Closed-walk bounds for the Γ-matrix Kitaev model on a modulated diamond lattice, K = (1, 1, 3, 2)

Spins 3/2, each with five anticommuting Hermitian matrices Γ that square to 1, sit on an infinite diamond lattice with a periodic pattern of couplings. Its 3D cell has four sites (A1 to A4), and A4(0,0,−1) is A4 shifted by (0,0,−1) cells. Each cell's eight bonds form four symmetry classes:
class 1, K₁ = 1: A1–A2, A3–A4 (making dimers)
class 2, K₂ = 1: A1–A3, A2–A4(0,0,−1) (making dimers)
class 3, K₃ = 3: A1–A2(0,−1,0), A3–A4(0,−1,0) (making dimers)
class 4, K₄ = 2: A1–A2(−1,0,0), A3–A4(1,−1,0) (making dimers)
A site uses a different Γ for each of its bonds in H = Σ K ΓᵢΓⱼ. Bound the ground-state energy per site, e, without assuming a flux sector.

Bounds are rounded outwards (lower ones down, upper ones up). Gaps come from the printed bounds.

Kitaev's mapping turns H into free Majorana fermions with conserved bond signs uᵢⱼ = −uⱼᵢ = ±1. For the best signs, e = −⟨|ε|⟩/2, averaged over the eigenvalues ε of Mᵢⱼ = iKuᵢⱼ. Row sums show |ε| ≤ 7. The moments μₙ = ⟨εⁿ⟩ count closed walks, and odd loops cancel against their reverses. Let w₁, w₂, w₃, w₄, w₅, w₆ be the mean product of iu around these loops, from −1 (π flux) to 1:
w₁: A3–A4–A3(0,1,0)–A4(1,0,0)–A3(1,0,0)–A4(1,−1,0), two hexagons a cell
w₂: A1–A2–A1(1,0,0)–A3(1,0,0)–A4(1,−1,0)–A3, four hexagons a cell
w₃: A1–A2–A1(0,1,0)–A3(0,1,0)–A4–A3, two hexagons a cell
w₄: A1–A3–A4(1,−1,0)–A3(1,0,0)–A1(1,0,0)–A2(1,−1,0)–A1(1,−1,0)–A2(0,−1,0), four octagons a cell
w₅: A1–A2–A1(0,1,0)–A3(0,1,0)–A4(1,0,0)–A3(1,0,0)–A4(1,−1,0)–A3, four octagons a cell
w₆: A1–A2–A1(1,0,0)–A3(1,0,0)–A4(1,0,0)–A3(0,1,0)–A4–A3, four octagons a cell
With ΣK² = 15 at A1,
  μ₂ = 15
  μ₄ = 351
  μ₆ = 9555 + 216w₁ + 144w₂ + 54w₃
  μ₈ = 280959 + 17856w₁ + 13440w₂ + 4896w₃ + 1728w₄ + 576w₅ + 192w₆
  μ₁₀ = 8665875 + 1010520w₁ + 829200w₂ + 299880w₃ + 177120w₄ + 64800w₅ + 23520w₆ + 70430v
where −1 ≤ v ≤ 1 averages the 96 further loops a cell that 10 steps can trace.

Cauchy–Schwarz gives e ≥ −√μ₂/2 ≥ −1.9365. An even polynomial that touches t = |ε| from above at 3 and 6 uses more:
  32076 + 6075t² − 108t⁴ + t⁶ − 26244t = (t − 3)²(t − 6)²(99 + 18t + t²) ≥ 0.
Averaging gives 26244⟨|ε|⟩ ≤ 94848 + 216w₁ + 144w₂ + 54w₃, which is at most 95262, at w₁ = 1, w₂ = 1 and w₃ = 1. So e ≥ −15877/8748 > −1.8150.

For a trial sector, take u = 1 along each bond as listed, but −1 on A3–A4(1,−1,0), repeated in every cell. Then w₁ = 1, w₂ = −1, w₃ = 1, w₄ = −1, w₅ = 1 and w₆ = −1, and this sector has μ₄ = 351 and μ₆ = 9681. Hölder's inequality gives e ≤ −√(μ₂³/μ₄)/2 ≤ −1.5504, and polynomials under |ε| of degree 8, 12 and 32 give −1.6970, −1.7350 and −1.7632. An uncertified band sum is −1.7666.

Any even polynomial above |ε| on [0, 7] bounds e from below once every loop is given its worst flux. A linear program picks one of each degree, and Sturm's theorem checks it. The last two columns describe the uncertified optimum, and like the gap they use the loop relations.
degree | loop types | e ≥ | with loop relations | relative gap to −1.7632 | touches at t | w₁, w₂, w₃, w₄
2 | 0 | −1.9365 | −1.9365 | 9.8% | 3.9 | –
4 | 0 | −1.8592 | −1.8592 | 5.4% | 3.4, 7.0 | –
6 | 3 | −1.8096 | −1.8096 | 2.6% | 2.6, 5.5 | 1, 1, 1
8 | 6 | −1.7990 | −1.7944 | 1.8% | 2.3, 5.0, 7.0 | 1, 1, 1, 1
10 | 38 | −1.7890 | −1.7827 | 1.1% | 1.9, 4.4, 6.2 | 1, 1, 1, 1
12 | 145 | −1.7875 | −1.7778 | 0.83% | 1.7, 4.1, 5.8, 7.0 | 1, 1, 1, 1
Loops of types 1 and 2 merge into one of type 4, whose sign is their product. That relation requires w₁ + w₂ − w₄ ≤ 1. Without the relations, the optimum at degree 8 has w₁ = 1, w₂ = 1 and w₄ = −1, which makes the left side 3.

The best lower bound is the table's entry for degree 12 with loop relations, from a separate polynomial that isn't printed. So −1.7778 ≤ e ≤ −1.7632. The 0.0146 between the bounds is too wide for this energy argument to fix the sign of w₁, w₂ or w₃. Only w₁, w₂ and w₃ were tested in this way.